Which operators carry a lower bound: 4 electrons in 4 orbitals of CrON⁻ with its Cr–O bond stretched to 1.90 Å

CrON⁻, linear at the metal, with its Cr–O bond stretched from 1.63 to 1.90 Å. It lies along z. Bond lengths in Å: Cr–N 1.60. We keep 4 electrons in 4 localized RHF/def2-SVP orbitals, and freeze the other 36. Filled in the mean field: 1 = πy(Cr–N), 2 = pz(O). Empty: 3 = s(Cr), 4 = πy*(Cr–N).

Let a_p and b_p remove an up and a down electron from orbital p, and E_pq = a_p†a_q + b_p†b_q. Then H = Σ h_pq E_pq + ½ Σ (pq|rs) (E_pq E_rs − δ_qr E_ps) is defined by these rounded integrals, with h_pq = h_qp and (pq|rs) = (qp|rs) = (rs|pq). Any others are set to zero. That can drop small repulsion integrals. With that and the rounding, this H is only a model of the active space. Energies are in millihartree.
h11 = −1089, h22 = −1197, h33 = −685, h44 = −935, h14 = −23, h23 = −66
(11|11) = 527, (11|22) = 180, (11|33) = 263, (11|44) = 417, (22|22) = 669, (22|33) = 290, (22|44) = 310, (33|33) = 257, (33|44) = 310, (44|44) = 589
(13|13) = 10, (14|14) = 108, (23|23) = 37, (24|24) = 6, (34|34) = 7
(11|14) = −73, (11|23) = −19, (22|14) = 48, (22|23) = 103, (33|14) = 24, (33|23) = 8, (44|14) = 87, (44|23) = −12
(14|23) = −3, (24|34) = −2

E₀ is the lowest energy of this finite-basis H for 4 electrons with total spin 0. ⟨H⟩ is linear in the moments γ_pq = ⟨E_pq⟩ and Γ(pq|rs) = ⟨E_pq E_rs⟩ − δ_qr γ_ps, the spin-free one- and two-electron reduced density matrices (RDMs). As H is real, we can take the state to be real, with γ_pq = γ_qp and Γ(pq|rs) = Γ(rs|pq) = Γ(qp|sr). Minimizing ⟨H⟩ over all values of the moments that meet a chosen set of necessary conditions is a semidefinite program, and gives a lower bound (the variational 2-RDM method, or bootstrap).

Our operators are the excitations E_pq, the triplet excitations M_pq = √6 b_p†a_q, the singlet pairs S_pq = b_q a_p + b_p a_q, the triplet pairs T_pq = √6 a_q a_p, the hole pairs S† and T†, and c_p = √2 a_p and c†. The square roots only clear fractions. Averaging a state over all directions of its spin leaves γ and Γ unchanged, so we always do so, for trial states too. Then γ and Γ determine the averages of our operators' products. Normal ordering gives
⟨E_pq†E_rs⟩ = δ_pr γ_qs + Γ(qp|rs)
⟨M_pq†M_rs⟩ = 3δ_pr γ_qs − Γ(qp|rs) − 2Γ(qs|rp)
⟨S_pq†S_rs⟩ = Γ(pr|qs) + Γ(ps|qr)
⟨T_pq†T_rs⟩ = Γ(pr|qs) − Γ(ps|qr)
For holes, add 2δ_pq w_rs + 2δ_rs w_pq − δ_ps w_rq − δ_rq w_ps to each Γ(pq|rs), where w = δ − γ.

The N-representability conditions that we impose are:
- Sum rules, two for the number of electrons and one for the total spin: R = Σ γ_pp − 4, R_pq = Σ_r Γ(pq|rr) − 3γ_pq and V_pq = Σ_r Γ(pr|rq) are zero.
- Box bounds: 0 ≤ γ_pp ≤ 2, 0 ≤ Γ(pp|qq) ≤ 4, and any other γ is within ±1 and Γ within ±2.
- ⟨A†A⟩ ≥ 0 for each single operator A above.
- The square O†O has ⟨O†O⟩ ≥ 0 for every real combination O of the operators in a chosen basis, so that their moment matrix ⟨A†B⟩ is positive semidefinite. It has a block for each type of operator, and the constant 1 counts as type E. Complete blocks give the P (S, T), Q (S†, T†) and G (E, M) conditions.

This H is small enough to diagonalize, so we do that first. To make a trial state, we take the main kets of the exact lowest state, and optimize and round their amplitudes. This trial state, which we don't normalize, gives an upper bound. In its kets, pq creates the singlet pair a_p†b_q† + a_q†b_p†, and pp creates a_p†b_p†.
ψ = 100|11 22⟩ − 14|22 44⟩ + 5|14 22⟩ − 4|11 33⟩ − |11 23⟩ − |22 33⟩ + |33 44⟩
Its energy is U ≈ −2672.688, and its correlation energy, counted from its first ket, is 16.7. The orbitals hold 1.96, 2.00, 0.00 and 0.04 electrons. By the gap we mean U minus the lower bound, and by a gain or loss a rise or fall of the lower bound. We also use E₀ to judge our progress and decide when to stop.

We start with all 73 operators in the basis. The bound is then −2673.722, and the gap is 1.034. Adding the T1 and T2 conditions as well, ⟨O†O + OO†⟩ ≥ 0 for every cubic O, would leave 0.150. The question is which of our operators the bound needs, if we let the gap grow to a limit of about 7.0. Choices are made before rounding, and ties or very near ties are broken arbitrarily. Gains, losses and computed bounds follow from the rounded gaps, so a very small gain or loss shows as zero. Moments, matrix entries, weights and other diagnostics are each rounded from unrounded values, so they can disagree in the last digits, or show as zero when small. Numbers are computed in floating point unless they are called proved. Proved bounds are rounded outwards, and the windows between them come from the printed numbers, as do percentages. By the minimizer we mean the optimal moments, taken near their analytic centre if they aren't unique.

Leaving aside the smallest blocks:
block | operators | gap without it | gap with no other block
E | 17 | 2.300 | 32.7
M | 16 | 1.081 | 214.4
S | 10 | 1.122 | 281.6
S† | 10 | 2.666 | 187.2
T | 6 | 1.034 | 1702
T† | 6 | 1.034 | 1702

The dual solution is a certificate: it writes ⟨H⟩ as the bound plus nonnegative terms, such as weighted squares. A term's slack is its value in ψ, so the slacks add up to the gap and show where the bound, or ψ, falls short. In a tight certificate, an operator's square can therefore have a large weight only if the operator nearly annihilates ψ. A certificate's split into squares isn't unique, so squares that we quote in different places can come from different splits.

These are some of the certificate's main squares:
weight | operator | slack
146 | E14 − 0.15 E11 + 0.14 E41 + 0.19 + … | 0.06
114 | S22† + 0.37 S23† + 0.06 S33† + … | 0.23
107 | S11† − 0.46 S14† + 0.12 S44† + … | 0.02
69 | E23 − 0.69 E11 − 0.56 E44 + 1.4 + … | 0.21
40 | S44 + 0.7 S14 + 0.25 S33 − 0.13 S23 + … | 0.02
16 | E11 + E44 − 2 + … | 0.01
To see why E14 and E41 go together, note that E14|22 44⟩ = E41|11 22⟩. These kets have amplitudes −14 and 100 in ψ, so they cancel in E14 + 0.14 E41. Its square averages to 0.010 in ψ, against 0.048 for E14 alone.
Note that S22†|11 33⟩ = S33†|11 22⟩. These kets have amplitudes −4 and 100 in ψ, so they cancel in S22† + 0.04 S33†. Its square averages to 0.00011 in ψ, against 0.0066 for S22† alone.
Note that S11†|22 44⟩ = S44†|11 22⟩. These kets have amplitudes −14 and 100 in ψ, so they cancel in S11† + 0.14 S44†. Its square averages to 0.00049 in ψ, against 0.077 for S11† alone.

We first remove the whole of blocks M, T, T†, c and c†, which leaves a gap of 1.083. We then try removing each operator in turn, and drop E12, E13, E21, E22, E31, S24, S34, S12†, S13†, S24† and S34†, which add little. That leaves a gap of 1.095. From here we remove one operator at a time. Removing an operator is like adding an infinite ε to its diagonal entry in the moment matrix. As ε grows, the bound falls at the rate Z, the operator's diagonal entry in the certificate's Gram matrix. But Z shrinks as other operators take over, at first over the range r = −Z/(dZ/dε). So Zr is a rough guide to the loss. It is usually too low, and far too low if the others can't take over fully. One extra solve gives Z and r for every operator, from the interior-point solver's Hessian on the central path at a barrier weight of gap/200. The first time, we try every removal by solving again. After that we try the four with the least Zr, five at random, and those that lost least when last tried. We take the one that loses least, and the tables show it with a random sample of the others that we tried.

With 26 operators left, the gap is 1.095. We try 26 removals, and show 6.
operator | Z | r | Zr | loss
1 | 117 | 0.00058 | 0.068 | 0.045
E32 | 0.25 | 0.89 | 0.22 | 0.608
E34 | 2.0 | 0.033 | 0.066 | 0.105
E42 | 0.015 | 1.2 | 0.018 | 0.024
S22 | 0.11 | 1.0 | 0.11 | 0.116
S44† | 1.2 | 0.53 | 0.64 | 1.98
We remove E42, which moves an electron from pz(O) to πy*(Cr–N).
The new minimizer has Γ(34|43) = −0.009 (0.000 in ψ; coefficient 7 in ⟨H⟩, counting every term with this moment). For A = E43, B = E34 and C = E42,
⟨A†A⟩ = γ33 + Γ(34|43) = 0.00076
⟨A†B⟩ = Γ(34|34) = 0.0051, ⟨B†B⟩ = γ44 + Γ(34|43) = 0.035
⟨A†C⟩ = γ23 + Γ(24|43) = −0.029, ⟨B†C⟩ = Γ(24|34) = 0.001, ⟨C†C⟩ = γ22 + Γ(24|42) = 1.95
So O = A − 0.14B + 0.02C has ⟨O†O⟩ = −0.00037, against 0.0036 in ψ.

With 25 operators left, the gap is 1.119. We try 7 removals.
operator | Z | r | Zr | loss
E11 | 29 | 0.0020 | 0.058 | 0.040
E24 | 0.93 | 0.014 | 0.013 | 0.017
E44 | 16 | 0.0024 | 0.038 | 0.032
S14 | 23 | 0.0011 | 0.025 | 0.143
S23 | 3.2 | 0.0023 | 0.007 | 0.029
S44 | 51 | 0.026 | 1.3 | 0.772
S23† | 23 | 0.0076 | 0.17 | 1.97
We remove E24, which moves an electron from πy*(Cr–N) to pz(O).
The new minimizer has Γ(24|43) = 0.031 (0.000 in ψ; coefficient −4 in ⟨H⟩), γ44 = 0.044, Γ(24|42) = −0.036 and Γ(34|43) = −0.009. For O = E24 − 0.7 E34,
⟨O†O⟩ = [γ44 + Γ(24|42)] + 0.49[γ44 + Γ(34|43)] − 1.4Γ(24|43) = 0.0080 + 0.0172 − 0.0434 = −0.0182, against 0.021 in ψ.

With 24 operators left, the gap is 1.136. We try 11 removals, and show 6.
operator | Z | r | Zr | loss
1 | 125 | 0.00065 | 0.081 | 0.052
E11 | 32 | 0.0024 | 0.077 | 0.050
E34 | 1.2 | 0.024 | 0.029 | 0.065
E44 | 18 | 0.0028 | 0.050 | 0.038
S11 | 0.70 | 0.32 | 0.22 | 0.619
S14 | 23 | 0.0011 | 0.025 | 0.150
We remove E44, which counts the electrons in πy*(Cr–N). That makes S11 matter more: its loss rises from 0.619 to 1.085.
The new minimizer has γ44 = 0.0449 (0.0432 in ψ). For A = E11, B = E44 and C = 1,
⟨A†A⟩ = γ11 + Γ(11|11) = 3.9043
⟨A†B⟩ = Γ(11|44) = 0.00550, ⟨B†B⟩ = γ44 + Γ(44|44) = 0.0839
⟨A†C⟩ = γ11 = 1.95506, ⟨B†C⟩ = γ44 = 0.04494, ⟨C†C⟩ = 1
So O = A + B − 2C has ⟨O†O⟩ = −0.00080, against 0.00039 in ψ.

With 23 operators left, the gap is 1.174. We try 14 removals, and show 6.
operator | Z | r | Zr | loss
1 | 14 | 0.029 | 0.41 | 14.25
E33 | 5.5 | 0.031 | 0.17 | 96.0
E34 | 1.1 | 0.023 | 0.025 | 0.054
S12 | 0.068 | 13 | 0.88 | 8.02
S13 | 61 | 0.019 | 1.2 | 8.02
S22 | 0.15 | 2.2 | 0.33 | 0.319
We remove E34, which moves an electron from πy*(Cr–N) to s(Cr).
The new minimizer has Γ(34|43) = −0.0102 (0.000 in ψ; coefficient 7 in ⟨H⟩), γ33 = 0.0102, γ44 = 0.045 and Γ(34|34) = 0.0063. For O = E43 − 0.2 E34,
⟨O†O⟩ = [γ33 + Γ(34|43)] + 0.04[γ44 + Γ(34|43)] − 0.4Γ(34|34) = 0.00000 + 0.00139 − 0.00252 = −0.00113, against 0.0041 in ψ.

Next we remove E43, which leaves a gap of 1.228.

With 21 operators left, the gap is 1.228. We try 10 removals, and show 7.
operator | Z | r | Zr | loss
1 | 14 | 0.029 | 0.41 | 14.41
S14 | 29 | 0.0013 | 0.038 | 28.71
S22 | 0.13 | 1.4 | 0.18 | 0.265
S23 | 9.3 | 0.0084 | 0.078 | 0.791
S33 | 20 | 0.0085 | 0.17 | 9.91
S14† | 40 | 0.0018 | 0.072 | 4.56
S23† | 32 | 0.041 | 1.3 | 221.4
We remove S22, which takes a singlet pair from pz(O).
The new minimizer has Γ(23|23) = −0.139 (−0.08 in ψ; coefficient 37 in ⟨H⟩), Γ(23|33) = −0.0055 (0.001 in ψ; coefficient 16 in ⟨H⟩), Γ(22|23) = −0.052 (−0.019 in ψ; coefficient 206 in ⟨H⟩), Γ(22|22) = 1.98, Γ(22|33) = 0.004, Γ(23|32) = 0.004 and Γ(33|33) = 0.008. For O = S33 + 0.8 S23 + 0.1 S22,
⟨O†O⟩ = 2Γ(33|33) + 0.64[Γ(22|33) + Γ(23|32)] + 0.02Γ(22|22) + 3.2Γ(23|33) + 0.4Γ(23|23) + 0.32Γ(22|23) = 0.016 + 0.005 + 0.040 − 0.018 − 0.056 − 0.017 = −0.030, against 0.011 in ψ.

With 20 operators left, the gap is 1.493. We try 9 removals, and show 7.
operator | Z | r | Zr | loss
E41 | 2.5 | 0.34 | 0.85 | 2.11
S11 | 0.64 | 0.42 | 0.27 | 1.127
S12 | 0.076 | 11 | 0.84 | 7.99
S14 | 35 | 0.0010 | 0.035 | 28.6
S23 | 3.7 | 0.0074 | 0.027 | 0.817
S33 | 2.3 | 0.013 | 0.030 | 10.11
S23† | 29 | 0.27 | 7.8 | 476
We remove S23, which takes a singlet pair from pz(O) and s(Cr).
The new minimizer has Γ(24|34) = 0.16 (0.00 in ψ; coefficient −4 in ⟨H⟩), Γ(22|33) = 0.01, Γ(23|32) = 0.01 and Γ(44|44) = 0.04. For O = S23 − 0.9 S44,
⟨O†O⟩ = [Γ(22|33) + Γ(23|32)] + 1.62Γ(44|44) − 3.6Γ(24|34) = 0.02 + 0.06 − 0.58 = −0.50, against 0.063 in ψ.

With 19 operators left, the gap is 2.310. We try 13 removals, and show 8.
operator | Z | r | Zr | loss
E14 | 127 | 0.015 | 1.9 | 19.57
E32 | 0.33 | 1.6 | 0.53 | 1.16
E41 | 2.6 | 0.47 | 1.2 | 2.31
S11 | 0.65 | 0.57 | 0.37 | 1.19
S14 | 31 | 0.0019 | 0.059 | 28.5
S33 | 0.55 | 0.026 | 0.014 | 9.29
S44 | 44 | 0.032 | 1.4 | 32.8
S14† | 41 | 0.0023 | 0.094 | 4.48
We remove E32, which moves an electron from pz(O) to s(Cr). That makes the constant matter more: its loss rises from 14.11 to 20.53.
The new minimizer has Γ(23|33) = −0.043 (0.00 in ψ; coefficient 16 in ⟨H⟩), γ23 = −0.12 (−0.02 in ψ; coefficient −132 in ⟨H⟩), Γ(23|23) = −0.18 (−0.08 in ψ; coefficient 37 in ⟨H⟩), γ22 = 1.96, γ33 = 0.035, Γ(23|32) = 0.016 and Γ(33|33) = 0.018. For O = E23 + E33 + 0.2 E32,
⟨O†O⟩ = [γ33 + Γ(23|32)] + [γ33 + Γ(33|33)] + 0.04[γ22 + Γ(23|32)] + 2Γ(23|33) + 0.4Γ(23|23) + 0.4[γ23 + Γ(23|33)] = 0.051 + 0.053 + 0.079 − 0.086 − 0.072 − 0.065 = −0.040, against 0.053 in ψ.

With 18 operators left, the gap is 3.47. We try 11 removals, and show 7.
operator | Z | r | Zr | loss
1 | 39 | 0.017 | 0.66 | 20.53
E33 | 13 | 0.033 | 0.43 | 109.3
S11 | 0.69 | 0.72 | 0.50 | 1.23
S12 | 0.10 | 8.0 | 0.80 | 7.97
S14 | 28 | 0.0034 | 0.10 | 28.6
S33 | 0.54 | 0.039 | 0.021 | 8.79
S11† | 100 | 0.076 | 7.6 | 8.49
We remove S11, which takes a singlet pair from πy(Cr–N). That makes S44† matter more: its loss rises from 23.00 to 35.9.
The new minimizer has Γ(44|44) = 0.010 (0.038 in ψ), Γ(14|14) = −0.302 (−0.274 in ψ; coefficient 108 in ⟨H⟩) and Γ(11|11) = 1.95. For O = S44 + 0.2 S11,
⟨O†O⟩ = 2Γ(44|44) + 0.08Γ(11|11) + 0.8Γ(14|14) = 0.020 + 0.156 − 0.242 = −0.066, against 0.014 in ψ.

Every removal that we try now would take the gap past our limit, so we stop. A check of all the removals shows that the cheapest, of S14†, would raise it to 8.92. We end with these 17 operators, for which the bound is −2677.39 and the gap is 4.70:
Block E: 1, E11, E14, E23, E33, E41
Block S: S12, S13, S14, S33, S44
Block S†: all but S12†, S13†, S24† and S34†

Losses don't add. Two operators that can stand in for each other lose more together than the sum, and two that need each other lose less. We try a random 40 of the 84 pairs that share an orbital or a block. These are the three that lose most relative to the sum, the two that lose least, and two more at random:
A | B | without A | without B | without both
E11 | S11† | 36.8 | 37.8 | 556
E14 | S44† | 39.3 | 35.9 | 242.3
S12 | S13 | 7.86 | 7.86 | 7.86
S13 | S23† | 7.86 | 486 | 486
S44 | S44† | 32.1 | 35.9 | 204.0
S14† | S33† | 4.22 | 91.5 | 95.6
S22† | S23† | 561 | 486 | 568

For comparison, a greedy search upwards from an empty basis picks these, with the gap after each: M11 and M14 → 1263; S22† and S23† → 745; M41 → 588; M44 → 436; S33† → 311; E14, E32, E33 and E41 → 163.1; E44 → 119.2; S44† → 95.0; S11† → 38.2; E23 → 21.66; M23 → 13.88; M22 → 13.19.

For a proof in whole numbers, we take the conditions that we chose, and leave out operators or split blocks wherever that loses little. We then search for whole numbers near their sum-of-squares certificate for 20⟨H⟩, by lattice reduction and simulated annealing, having found nothing good enough for 2⟨H⟩, 4⟨H⟩ or 10⟨H⟩. Each Gram matrix Z below is given by its lower triangle. It is positive semidefinite, since in Gaussian elimination every pivot is positive, and so Σ Z_AB ⟨A†B⟩ ≥ 0.

E14: 3088
1: 945 898
E23: −60 430 714
E33: −405 −109 310 298
E11: −606 −467 −180 84 250
E41: 472 99 −60 −75 −72 77
Pivots: 3088, 609, 383, 23, 0.23, 0.10

S13: 1154
S12: 40 2
Pivots: 1154, 0.61

S44: 558
S14: 510 504
S33: 24 22 13
Pivots: 558, 38, 12

S22†: 2503
S11†: 0 2125
S23†: 1170 0 964
S14†: 0 −871 0 439
S44†: 30 304 −20 −120 47
S33†: 185 50 65 −22 11 16
Pivots: 2503, 2125, 417, 82, 0.12, 0.004

Single squares, with |O|² = O†O: 1135|E21|² + 170|M43|² + 1033|T23|² + 1019|T23†|²
Sum rules: −6241 R + 2376 R11 + 1920 R14 + 1222 R22 − 480 R23 + 1562 R33 + 4978 R44 − 1606 V11 + 462 V22 − 80 V23 + 652 V33 − 342 V44
Subtract the averages of all these from 20⟨H⟩. For example, these coefficients of 20⟨H⟩ split as follows:
γ14: −920 = 876 (E) + 3964 (S†) − 5760 (sum rules)
γ23: −2640 = 860 (E) − 4940 (S†) + 1440 (sum rules)
Γ(11|14): −2920 = −1356 (E) − 3484 (S†) + 1920 (sum rules)
Γ(11|23): −760 = −360 (E) + 80 (S) − 480 (sum rules)
Γ(14|14): 2160 = 944 (E) + 1216 (S†)
Γ(14|22): 1920 = 1920 (sum rules)
Γ(14|41): 2160 = 3165 (E) + 504 (S) + 439 (S†) − 1948 (sum rules)
Γ(14|44): 3480 = 2040 (S) − 480 (S†) + 1920 (sum rules)
Γ(22|23): 4120 = 4680 (S†) − 560 (sum rules)
Γ(23|23): 740 = 740 (S†)
The remainder is −53546 + 8γ33 + 14γ44 + 43Γ(11|44) + 7Γ(12|21) + 44Γ(44|44), which by the box bounds is at least −53560.
So E₀ ≥ −53560/20. The computed bound was −2677.39, so this shorter proof gives up 0.61.

With the trial state, we have proved −2678.00 ≤ E₀ ≤ −2672.68, a window of 5.32, or 32% of ψ's correlation energy. Our earlier diagonalization gave E₀ ≈ −2672.82, so the lower bound is off by 5.18 and the upper by 0.14.